Is there a complete gap above band 2 of a rhombohedral lattice with space group R3̄?

An atom in the infinite continuum has H = −∇² + V with

V = [cos(x + z) + cos(y − z) + cos(x − y − z)] − 0.8 [cos(2x − y + 3z) + cos(x − 2y − 3z) + cos(x + y − 3z)].

The coordinates are the phases bᵢ·r of the conventional cell's reciprocal basis, so ∇² = ∂x² + ∂x∂y + ∂y² + 0.25∂z², with energies in units of ħ²b₁²/2m. Reciprocal vectors G = (h, j, l) have integer entries with j + l − h divisible by 3, and |G|² = h² + hj + j² + 0.25l². Bound Δ = min E₃(k) − max E₂(k), over the whole Brillouin zone of the primitive cell. Γ is the point k = 0.

Bounds are rounded outwards (lower ones down, upper ones up), and squared distances are rounded up. Percentages and bounds on Δ come from the printed numbers, unless marked “before rounding” or “by slope”.

Term by term V ≥ −(1×3 + 0.8×3) = −5.4, and subdividing the cell proves V ≥ v = −4.05. Treated as separate oscillators (uncertified), the wells give Δ ≈ 0.78.

well at (in units of π) | per primitive cell | V | curvatures κ | quanta √(2κ) | lowest level
(0, 0, 0.70) | 2 | −4.05 | 4.28, 4.28, 5.53 | 2.93, 2.93, 3.33 | 0.55
(0.12, 0.81, 0.22) | 6 | −2.76 | 2.52, 4.01, 4.85 | 2.24, 2.83, 3.11 | 1.33
(0, 0, 0) | 1 | 0.60 | 2.10, 2.10, 4.65 | 2.05, 2.05, 3.05 | 4.18

Symmetry and time reversal leave 1/6 of the zone, a polyhedron with corners (5/6, −5/12, 0), (5/12, 5/12, 0), (0, 0, 3/2), (0, 0, −3/2), (5/6, −1/6, −1/2), (2/3, 1/6, −1/2), (1/3, −1/6, 3/2), (1/3, −1/6, −3/2), (1/6, 1/6, 3/2) and (1/6, 1/6, −3/2), where |k|² ≤ 31/48. Plane waves up to a cutoff give upper bounds. On the rest H(k) ≥ d(G) = (|G| − |k|max)² − 4.05. If every d exceeds 0.5, subtracting Σ V|G⟩⟨G|V/(d − 0.5) over them (Schur) gives a lower matrix, whose levels below 0.5 are lower bounds at every k. Where a coarse search puts the edges, the two matrices give:

G² up to | waves | least d | E₂ at Γ | E₃ at (5/6, −5/12, 0)
4.25 | 27 | (√5 − 0.804)² − 4.05 ≈ −2.0 | ≤ −0.048, no lower bound | ≤ 0.286, no lower bound
7.25 | 69 | (√8 − 0.804)² − 4.05 ≈ 0.05 | ≤ −0.209, no lower bound | ≤ 0.118, no lower bound
12 | 143 | (√13.25 − 0.804)² − 4.05 ≈ 4.0 | [−0.298, −0.261] | [0.067, 0.087]
19.25 | 281 | (√20 − 0.804)² − 4.05 ≈ 9.4 | [−0.27183, −0.27124] | [0.0774, 0.0787]
26 | 439 | (√27 − 0.804)² − 4.05 ≈ 15.2 | [−0.271540, −0.271507] | [0.077932, 0.077969]

With 439 waves, the symmetry points and corners show that Δ ≤ 0.078 + 0.272 = 0.35:

k | levels for V = 0 | lower bands, roughly | E₂ | E₃
Γ | 0, 5/4 (×6) | −1.01 | [−0.272, −0.271] | [0.360, 0.361]
(1/2, 0, 1/2) | 5/16 (×2), 21/16 (×4) | −0.93 | [−0.421, −0.420] | [0.172, 0.173]
(0, 1/2, 1) | 1/2 (×2), 3/4 (×2) | −0.86 | [−0.496, −0.495] | [0.081, 0.082]
(0, 0, 3/2) | 9/16 (×2), 17/16 (×6) | −0.78 | [−0.550, −0.549] | [0.139, 0.140]
(5/6, −5/12, 0) | 25/48 (×3) | −0.87 | [−0.484, −0.483] | [0.077, 0.078]
(5/6, −1/6, −1/2) | 31/48 (×4) | −0.82 | [−0.517, −0.516] | [0.109, 0.110]

In between, use that H(k) − |k|² is affine in k. Cut the domain into eight cells and freeze the two lowest states of each centre. Their top Ritz value is at least E₂ and convex in k, so the corners prove E₂ ≤ 0.639:

corners (worst 6 cells) | top Ritz value there
(5/6, −5/12, 0), (5/12, 5/12, 0), (0, 0, 3/2), (0, 0, −3/2) | −0.239, −0.238, 0.540, 0.639
(5/6, −5/12, 0), (0, 0, 3/2), (1/3, −1/6, 3/2), (1/6, 1/6, 3/2) | 0.291, −0.430, −0.451, −0.404
(5/6, −5/12, 0), (0, 0, −3/2), (1/3, −1/6, −3/2), (1/6, 1/6, −3/2) | 0.263, −0.411, −0.449, −0.425
(5/6, −5/12, 0), (5/12, 5/12, 0), (2/3, 1/6, −1/2), (1/6, 1/6, −3/2) | −0.122, −0.259, −0.485, 0.034
(5/6, −5/12, 0), (5/12, 5/12, 0), (0, 0, 3/2), (1/6, 1/6, 3/2) | 0.024, −0.058, −0.190, −0.255
(5/6, −5/12, 0), (5/12, 5/12, 0), (0, 0, −3/2), (1/6, 1/6, −3/2) | 0.012, −0.056, −0.161, −0.268

For E₃, cut the domain afresh, and in each cell add to the lower matrix a large multiple of the projector on the centre's two lowest states. That has rank two, so the least eigenvalue μ is still at most E₃. For any point c, μ − |k − c|² is concave in k, so its least value at the corners bounds the whole cell. With rounded entries this gives E₃ ≥ −0.799:

corners (worst 6 cells) | μ there | c | squared distance to c | least difference
(5/6, −5/12, 0), (5/12, 5/12, 0), (0, 0, 3/2), (0, 0, −3/2) | −0.094, −0.099, −0.245, −0.221 | (0, 0, 0.02) | 0.521, 0.521, 0.548, 0.578 | −0.799
(5/6, −5/12, 0), (5/12, 5/12, 0), (0, 0, 3/2), (1/6, 1/6, 3/2) | −0.134, −0.129, −0.122, −0.037 | (0.36, 0, 0.64) | 0.303, 0.303, 0.315, 0.218 | −0.437
(5/6, −5/12, 0), (5/12, 5/12, 0), (0, 0, −3/2), (1/6, 1/6, −3/2) | −0.091, −0.096, −0.087, 0.001 | (0.36, 0, −0.64) | 0.303, 0.303, 0.315, 0.218 | −0.402
(5/6, −5/12, 0), (0, 0, 3/2), (1/3, −1/6, 3/2), (1/6, 1/6, 3/2) | −0.163, 0.014, 0.080, 0.046 | (0.48, −0.24, 0.63) | 0.193, 0.363, 0.206, 0.326 | −0.356
(5/6, −5/12, 0), (0, 0, −3/2), (1/3, −1/6, −3/2), (1/6, 1/6, −3/2) | −0.149, 0.013, 0.077, 0.044 | (0.48, −0.24, −0.64) | 0.197, 0.358, 0.202, 0.322 | −0.346
(5/6, −5/12, 0), (5/12, 5/12, 0), (2/3, 1/6, −1/2), (1/6, 1/6, −3/2) | −0.016, 0.017, 0.070, −0.073 | (0.46, −0.03, −0.72) | 0.275, 0.312, 0.135, 0.220 | −0.295

Conversely, E₂ ≥ −0.271540 at Γ and E₃ ≤ 0.077969 at (5/6, −5/12, 0), so Δ ≤ 0.349509. The slack is the distance to that, as a share of its size. Now bisect the worst cell repeatedly, each half keeping its parent's bound if that is better. Here the corner values and distances aren't rounded. For comparison, the last column uses only that √(E + 4.05) has slope at most 1 in k, with at least as many cells.

cells | max E₂ ≤ | min E₃ ≥ | Δ ≥ | slack | time | Δ ≥, by slope
8 + 8 | 0.639 | −0.796 | −1.435 | 511% | 0.8 s | −5.924
40 + 40 | −0.052 | −0.167 | −0.115 | 133% | 7.2 s | −2.997
200 + 200 | −0.269 | 0.034 | 0.303 | 13% | 37 s | −1.339
800 + 800 | −0.2715 | 0.0747 | 0.3462 | 0.95% | 170 s | −0.611

So 0.3462 ≤ Δ ≤ 0.349509, and the gap is complete. Before rounding, the cutoff's uncertainty in the two levels behind the upper bound makes up 2.1% of this interval. Discarding the cells whose bounds rule them out puts the maximum within 0.033 of Γ, up to symmetry. The oscillator estimate is about 2.2 to 2.3 times the gap.

The same proof at other depths gives:

V scaled by | max E₂ | min E₃ | Δ
0.25 | [1.085, 1.089] | [0.548, 0.609] | [−0.541, −0.476]
0.5 | [0.710, 0.713] | [0.472, 0.527] | [−0.241, −0.183]
0.75 | [0.244, 0.246] | [0.290, 0.336] | [0.044, 0.092]
1 | [−0.271540, −0.2715] | [0.0747, 0.077969] | [0.3462, 0.349509]

The gap opens between 0.5 and 0.75 times this depth.